A moment bootstrap for the spinless model with two repulsions on the chain of linked squares at n = 3/8

Spinless fermions move on an infinite one-dimensional lattice with sites A, B, C and D in each cell. Each cell's bonds, with the far end's cell offset in brackets, are of four types:
  α (in squares): A–B, A–C, B–D, C–D, with t = 1, V = 6
  β (links): D–A(1), with t = 0.5, V = 3
  γ (farther pairs): A–D, with t = 0, V = 4.5
  δ (farther pairs): B–C, with t = 0, V = 4.5
Coordination numbers are 4 for A and D, and 3 for B and C.

  H = Σ_bonds [−t T_ij + V n_i n_j],

with T_ij = c†_i c_j + h.c. and n_i = c†_i c_i. There are n = 3/8 fermions per site, or 3/2 per cell, and e is the ground-state energy per site. Which families of operators raise the lower bound on e most?

Bounds on e are rounded outwards (lower ones down, upper ones up), and a tiny safety margin can shift even round values. Gaps and percentages come from the rounded bounds.

For any operators O_a, the matrix ⟨O_a† O_b⟩ is positive semidefinite. The expectation values (moments) of a ground state averaged over the symmetries of H obey this. So the least energy of all symmetric moments that do, and that have the given density, is a lower bound, which a sum of squares certifies. Sites are named by position, so B1 is site B of cell 1. The equations of motion
  [c(A1), H] = −0.5 c(D0) − [c(B1) + c(C1)] + 3 n(D0) c(A1) + 6 [n(B1) + n(C1)] c(A1) + 4.5 n(D1) c(A1),
  [c(B0), H] = −[c(A0) + c(D0)] + 6 [n(A0) + n(D0)] c(B0) + 4.5 n(C0) c(B0)
suggest which O to try.

Positive density matrices on single bonds, kept throughout, give e ≥ −0.84959. At that optimum the amplitudes g = ⟨c†_i c_j⟩ around site A have Σg² = 2 × 0.372² + 0.422² + 0.000² ≈ 0.455, above Pauli's limit ⟨n⟩(1 − ⟨n⟩) = 0.422 × 0.578 ≈ 0.244. Operators are taken from windows: those of radius 0 to 8, counted in bonds, around the site B0 hold 1, 4, 6, 12, …, 28 and 30 sites. Taking as O every c_i and c†_i in the largest window gives −0.54977. With windows of radius 0, 1, 2, 3, 5 and 8 this bound is −0.84959, −0.62501, −0.56640, −0.55326, −0.55063 and −0.54977.

Upper bounds come from trial states. Uncorrelated sites, filled at random, have energy 81/64. A Hartree–Fock state in a doubled cell (densities that differ by up to 0.59 on equivalent sites) gives e ≤ 0.16163. A matrix-product state of bond dimension 16 gives e ≤ 0.15523. A gap is the distance from a lower bound to 0.15523, relative to the energy 81/64 − 0.15523 ≈ 1.11040 gained over the uncorrelated sites.

Each round now tries every remaining family and keeps the best. One-site operators fill the window of radius 5, and the others that of radius 4, which has 22 bonds. Here a pair i, j is a bond; a triple i, j, k is any three connected sites; l is two bonds from i; ñ_i = n_i − ½. Adjoints are included. The 6-site ρ is the density matrix of the sites A0 B0 C0 D0 A1 B1. A ground state also has ⟨[H, O]⟩ = 0, which is tried for number-conserving O of low degree whose equation needs no new moments. Trials above a size limit were skipped. Each entry is the rise of the rounded lower bound, in percent of the distance 0.70500 from −0.54977 to the upper bound, and 0 stands for anything under 0.05.
family | new moments at first | round 1 | round 2 | round 3
{n_i, c†_i c_j} | 160 | 70.9 | 0.7 | 0.1
c_i c_j | 41 | 29.2 | 0 | 0
ñ_i c_j | 281 | 91.0 | 1.2 | kept
ñ_i ñ_j | 42 | 39.9 | 0 | 0
c†_i c_j c_k | 761 | 0 | 1.0 | not tried
ñ_i ñ_j c_k | 864 | 48.0 | 1.0 | not tried
c_i c_j c_k | 107 | 39.9 | 0.4 | 0.1
c†_i c_l | 60 | 0 | 0 | 0
c_i c_l | 34 | 0 | 0 | 0
ñ_i c_l | 227 | 3.0 | 0.5 | 0.6
6-site ρ | 392 | 97.2 | kept | kept
⟨[H, O]⟩ = 0 | 0 | no equations | 0.1 | 0.1
Once 6-site ρ is in, the gain from c†_i c_j c_k grows from 0% to 1.0%. Most of what ñ_i c_j offered in round 1 is also supplied by 6-site ρ. Most of what {n_i, c†_i c_j} offered in round 1 is also supplied by 6-site ρ.

In the ladder each row adds to those above it. The last columns are some uncertified means at one optimum. Sums and limits use their unrounded values.
added | moments | largest matrix | seconds for this solve alone | lower bound | gap | T_ij on α | n_i n_j on α | T_ij on β | n_i n_j on γ | n_i n_j on δ | Σg² | Pauli's limit
bonds only | 10 | 2 | <0.1 | −0.84959 | 90% | 0.744 | 0.000 | 0.843 | 0.000 | 0.000 | 0.455 | 0.244
c_i | 55 | 30 | <0.1 | −0.54977 | 63% | 0.492 | 0.000 | 0.463 | 0.000 | 0.000 | 0.175 | 0.250
6-site ρ | 447 | 30 | 0.3 | 0.13530 | 1.8% | 0.456 | 0.039 | 0.386 | 0.138 | 0.208 | 0.148 | 0.221
ñ_i c_j | 664 | 74 | 0.8 | 0.14373 | 1.0% | 0.455 | 0.038 | 0.330 | 0.137 | 0.211 | 0.138 | 0.221
ñ_i c_l | 1011 | 110 | 2 | 0.14766 | 0.68% | 0.454 | 0.038 | 0.312 | 0.134 | 0.214 | 0.135 | 0.219

From the bound 0.14766 after round 3, leaving out 6-site ρ costs 0.03609; ñ_i c_j costs 0.00916; c_i costs 0.00823; ñ_i c_l costs 0.00393.

The gap 0.00757 of the best bound splits among the terms of H by the difference of their uncertified means:
term | coefficient per site | mean in the bound | in the best trial state | part of the gap
T_ij on α bonds | −1 | 0.45425 | 0.46670 | −0.01245
n_i n_j on α bonds | 6 | 0.03818 | 0.03600 | −0.01308
T_ij on β bonds | −0.125 | 0.31196 | 0.06481 | 0.03089
n_i n_j on β bonds | 0.75 | 0.02704 | 0.01719 | −0.00739
n_i n_j on γ bonds | 1.125 | 0.13377 | 0.00306 | −0.14705
n_i n_j on δ bonds | 1.125 | 0.21425 | 0.35348 | 0.15663
These approximate parts add up to 0.00755.

Result: 0.14766 ≤ e ≤ 0.15523, a gap of 0.68%.